Bazley's matrices for the lowest ³Pᵉ state of Si¹²⁺

In the continuum, with a fixed nucleus, in units of 1/14 bohr and 196 hartree,
H = p₁²/2 + p₂²/2 − 1/r₁ − 1/r₂ + 1/(14r₁₂).
Bound E, the bottom of the spectrum with L = 1, S = 1 and even parity.

Final and intermediate bounds are rounded outwards (lower ones down, upper ones up), with their coefficients rounded in the safe direction. Gaps come from the printed bounds.

1. No repulsion. The lowest ³Pᵉ levels Eₖ are −1/4 (2p²), −13/72 (2p3p), −5/32 (2p4p) and −29/200 (2p5p), with the continuum at −1/8, so E ≥ −0.25. The radial functions, before normalizing, are
2p: r·e^(−r/2); 3p: (6r − r²)e^(−r/3); 4p: (80r − 20r² + r³)e^(−r/4).

2. The matrix B of r₁₂. With x < y the two radii, r₁₂'s Legendre series contains (x²/(3y) + y)P₀ and (x⁴/(7y³) − x²/(3y))P₂. Call their direct and exchange radial integrals Dₖ and Xₖ. For example, the 2p cloud, spherically averaged, lies at a mean distance r + 10/r − (10/r + 5 + r + r²/12)e^(−r) from a point at radius r.
B₁₁ = D₀ − D₂/5 = 231/32, with D₀ = 1815/256, D₂ = −165/256
B₁₂ = √2(D₀ − D₂/5) ≈ −1.94055, with D₀ ≈ −1.359765, D₂ ≈ 0.062055
B₂₂ = D₀ − D₂/5 + X₀ − X₂/5 ≈ 13.4667, with D₀ ≈ 13.5027, D₂ ≈ −0.6275, X₀ ≈ −0.1794, X₂ ≈ −0.0897
B₁₃ = √2(D₀ − D₂/5) ≈ −0.751917, with D₀ ≈ −0.522324, D₂ ≈ 0.046808
B₂₃ = D₀ − D₂/5 + X₀ − X₂/5 ≈ −3.55464, with D₀ ≈ −3.49149, D₂ ≈ −0.06789, X₀ ≈ −0.08575, X₂ ≈ −0.04509
B₃₃ = D₀ − D₂/5 + X₀ − X₂/5 ≈ 23.6296, with D₀ ≈ 23.5804, D₂ = −950/2187, X₀ ≈ −0.0426, X₂ ≈ −0.0248

3. Projecting the repulsion. On any span of these states, 1/(14r₁₂) ≥ B⁻¹/14 by Cauchy–Schwarz, while states outside it keep at least the next bare level. With 2p² alone, B₁₁ ≤ 7.2188 gives E ≥ min(−1/4 + 1/(14·7.2188), −13/72) ≥ −0.240106.
For more states, let M = 14B + diag(1/(Eₖ − e)). By Sylvester's law of inertia, the projected operator has as many levels below e as there are Eₖ < e, less the number of M's negative pivots. Each M below comes from the rounded B, and its pivots have the same signs with the exact B.
With 2p3p added, at e = −0.239741, above one bare level, M ≈ [3.58711, −27.16770; −27.16770, 205.4298] has pivots 3.59, −0.33. So E ≥ −0.239741.
With 2p4p added, at e = −0.239647, above one bare level, M ≈ [4.47214, −27.16770, −10.526838; −27.16770, 205.4567, −49.76496; −10.526838, −49.76496, 342.8052] has pivots 4.47, 40.4, −1.92. So E ≥ −0.239647.
Likewise, at e = −0.174769, above two bare levels, M ≈ [87.77011, −27.16770, −10.526838; −27.16770, 15.7194, −49.76496; −10.526838, −49.76496, 384.8130] has pivots 87.8, 7.31, −1.05, so the second ³Pᵉ level is at least −0.174769.

4. A trial state. Couple the orbitals r·e^(−6r) (p) and r·e^(−5r) (p), which have ⟨p²⟩ = 36 and 25, and ⟨1/r⟩ = 3 and 5/2. Their squared overlap is σ² ≈ 0.959355, and between them p² gives 30σ and 1/r gives 11σ/4.
The first has the potential 1/r − (1/r + 9 + 36r + 72r²)e^(−12r), which over the second's radial density (12500r⁴/3)e^(−10r) gives F⁰ ≈ 5/2 − 0.10672 − 0.17463 − 0.15876 − 0.08660 = 1.97329. Slater's other integrals are F² ≈ 0.93869, G⁰ ≈ 1.91684 and G² ≈ 0.92750, and 1/r₁₂ gives F⁰ − F²/5 + G⁰ − G²/5 ≈ 3.51689, before dividing by 1 + σ².
Multiplying the exponents by t gives ⟨H⟩ ≤ 30.25519t² − 5.371791t, whose minimum at t ≈ 0.08877 proves E ≤ −0.238439.

Result: −0.239647 ≤ E ≤ −0.238439. Relative to the trial energy's rise above step 1, 0.011561, the gaps are 14.4% (one state), 11.3% (two states) and 10.4% (three states). Removing the outer particle within this sector takes between 22.23 and 22.48 hartrees.

Second case. Bazley's matrices for the lowest ³Pᵉ state of Ar¹⁶⁺. With a fixed nucleus, in units of 1/18 bohr and 324 hartree,
H = p₁²/2 + p₂²/2 − 1/r₁ − 1/r₂ + 1/(18r₁₂).

1. No repulsion. As in the last case.

2. The matrix B of r₁₂. As in the last case.

3. Projecting the repulsion. On any span of these states, 1/(18r₁₂) ≥ B⁻¹/18 by Cauchy–Schwarz, while states outside it keep at least the next bare level. With 2p² alone, B₁₁ ≤ 7.2188 gives E ≥ min(−1/4 + 1/(18·7.2188), −13/72) ≥ −0.242305.
For more states, let M = 18B + diag(1/(Eₖ − e)).
With 2p3p added, at e = −0.242015, above one bare level, M ≈ [4.70268, −34.92990; −34.92990, 258.6715] has pivots 4.70, −0.78. So E ≥ −0.242015.
With 2p4p added, at e = −0.241940, above one bare level, M ≈ [5.86802, −34.92990, −13.534506; −34.92990, 258.6914, −63.98352; −13.534506, −63.98352, 437.0028] has pivots 5.87, 50.8, −5.78. So E ≥ −0.241940.
Likewise, at e = −0.176055, above two bare levels, M ≈ [116.41394, −34.92990, −13.534506; −34.92990, 20.2058, −63.98352; −13.534506, −63.98352, 475.8251] has pivots 116, 9.73, −1.84, so the second ³Pᵉ level is at least −0.176055.

4. A trial state. Couple the orbitals r·e^(−7r) (p) and r·e^(−6r) (p), which have ⟨p²⟩ = 49 and 36, and ⟨1/r⟩ = 7/2 and 3. Their squared overlap is σ² ≈ 0.9707623, and between them p² gives 42σ and 1/r gives 13σ/4.
The first has the potential 1/r − (1/r + 21/2 + 49r + 343r²/3)e^(−14r), which over the second's radial density 10368r⁴e^(−12r) gives F⁰ ≈ 3 − 0.1361297 − 0.2199018 − 0.1973478 − 0.1062642 ≈ 2.340357. Slater's other integrals are F² ≈ 1.118726, G⁰ ≈ 2.292288 and G² ≈ 1.109172, and 1/r₁₂ gives F⁰ − F²/5 + G⁰ − G²/5 ≈ 4.187065, before dividing by 1 + σ².
Multiplying the exponents by t gives ⟨H⟩ ≤ 42.25371t² − 6.381967t, whose minimum at t ≈ 0.07552 proves E ≤ −0.240981.

Result: −0.24194 ≤ E ≤ −0.240981. Relative to the trial energy's rise above step 1, 0.009019, the gaps are 14.7% (one state), 11.5% (two states) and 10.6% (three states). Removing the outer particle within this sector takes between 37.57 and 37.89 hartrees.

Third case. Bazley's matrices for the lowest ³Pᵉ state of Fe²⁴⁺. With a fixed nucleus, in units of 1/26 bohr and 676 hartree,
H = p₁²/2 + p₂²/2 − 1/r₁ − 1/r₂ + 1/(26r₁₂).

1. No repulsion. As in the last case.

2. The matrix B of r₁₂. As in the last case.

3. Projecting the repulsion. On any span of these states, 1/(26r₁₂) ≥ B⁻¹/26 by Cauchy–Schwarz, while states outside it keep at least the next bare level. With 2p² alone, B₁₁ ≤ 7.2188 gives E ≥ min(−1/4 + 1/(26·7.2188), −13/72) ≥ −0.244673.
For more states, let M = 26B + diag(1/(Eₖ − e)).
With 2p3p added, at e = −0.244468, above one bare level, M ≈ [6.92105, −50.45430; −50.45430, 365.7806] has pivots 6.92, −2.03. So E ≥ −0.244468.
With 2p4p added, at e = −0.244414, above one bare level, M ≈ [8.66852, −50.45430, −19.549842; −50.45430, 365.7938, −92.42064; −19.549842, −92.42064, 625.7121] has pivots 8.67, 72.1, −7.90. So E ≥ −0.244414.
Likewise, at e = −0.177440, above two bare levels, M ≈ [173.90580, −50.45430, −19.549842; −50.45430, 29.1642, −92.42064; −19.549842, −92.42064, 661.5617] has pivots 174, 14.5, −3.04, so the second ³Pᵉ level is at least −0.177440.

4. A trial state. Couple the orbitals r·e^(−r) (p) and r·e^(−r) (p), which have ⟨p²⟩ = 1 and 1, and ⟨1/r⟩ = 1/2 and 1/2.
The first has the potential 1/r − (1/r + 3/2 + r + r²/3)e^(−2r), which over the second's radial density (4r⁴/3)e^(−2r) gives F⁰ ≈ 1/2 − 0.03125 − 0.046875 − 0.0390625 − 0.0195312 ≈ 0.363281. Slater's other integral is F² = 45/256, and 1/r₁₂ gives F⁰ − F²/5 = 0.328125.
Multiplying the exponents by t gives ⟨H⟩ ≤ t² − 0.9873798t, whose minimum at t ≈ 0.4937 proves E ≤ −0.243729.

Result: −0.244414 ≤ E ≤ −0.243729. Relative to the trial energy's rise above step 1, 0.006271, the gaps are 15.1% (one state), 11.8% (two states) and 10.9% (three states). Removing the outer particle within this sector takes between 80.26 and 80.73 hartrees.